Is there a bond in the 12nφ state of NeH¹⁰⁺?

An electron in ℝ³ has H = −½Δ − 10/r_A − 1/r_B in atomic units, with A and B fixed R apart. In ξ = (r_A+r_B)/R and η = (r_B−r_A)/R, the level that becomes 12n in the united atom, 12nφ, has axial angular momentum m = 3, one node in ξ and 7 nodes in η. With its energy E(R), does W = E + 10/R have a well, or dip under its limit at infinite R?

Bounds are rounded outwards (lower ones down, upper ones up), with distances after "good to" rounded up. The percentage and the limit on t come from the printed numbers, and are rounded down.

The levels 5fφ, 6gφ, … differ only in η nodes and never cross. At large R the first 7 go to A's n = 5 to 11, so 12nφ ends at −25/72 on A, with n = 12 and parabolic numbers n₁ = 1, n₂ = 7. There W ≈ −25/72 + 9/R − 54/(5R²) − 1314/(25R³) (uncertified), which repels at long range through the charges 1 and 9 of the fragments.

With E = −2p²/R², 2r_Ar_B(H−E) is the sum of X = −∂(ξ²−1)∂ + 9/(ξ²−1) + p²(ξ²−1) − 11Rξ on ξ > 1 and Y = −∂(1−η²)∂ + 9/(1−η²) + p²(1−η²) − 9Rη on |η| < 1. X's second eigenvalue α and Y's eighth β grow with p and cancel at the level, so 12nφ lies above a trial energy exactly when α + β > 0 there. On Laguerre and Legendre series, X and Y are diagonal plus a sum of squares. Dropping the squares beyond a cut gives exact floors under α and β, and zeroing the coefficients beyond it gives ceilings. At R = 25, cuts at N Laguerre and L Legendre terms give:
N | L | W ≥ | W ≤ | above −25/72?
3 | 11 | −0.459 | 0.106 | undecided
3 | 13 | −0.267 | 0.065 | yes
3 | 15 | −0.181 | 0.035 | yes
4 | 17 | −0.057 | 0.008 | yes
5 | 19 | −0.014 | −0.001 | yes
5 | 21 | −0.005 | −0.002 | yes

By the virial theorem the product RE falls as R grows, with slope −⟨−½Δ⟩. So a floor under E at R keeps W ≥ −25/72 inwards as far as (RE + 10)/(−25/72). From R = 100:
E(100) ≥ −0.359, so RW ≥ 100×(−0.359) + 10 = −25.9, good to 75.
E(75) ≥ −0.363, so RW ≥ 75×(−0.363) + 10 = −17.225, good to 50.
E(50) ≥ −0.372, so RW ≥ 50×(−0.372) + 10 = −8.6, good to 25.
E(25) ≥ −0.404, so RW ≥ 25×(−0.404) + 10 = −0.1, good to 1.
E(1) ≥ −0.421, so RW ≥ 1×(−0.421) + 10 = 9.579, which isn't negative.
These 5 steps (90 ms) prove W ≥ −25/72 for all R ≤ 100. They exclude neither a well above −25/72 nor one beyond 100. The 9/R alone would allow steps of 9/(25/72) ≈ 25.9; the first is 25, and the shortest but the last 24.

At R = 25, E ≤ −0.4031 lies at least 0.0558 under −25/72, which is at least 13.9% of the repulsion 10/25. Multiplying both charges by t and dividing R by t multiplies E by t² and the repulsion by t³, so 12nφ would dip under its limit for t < 0.139.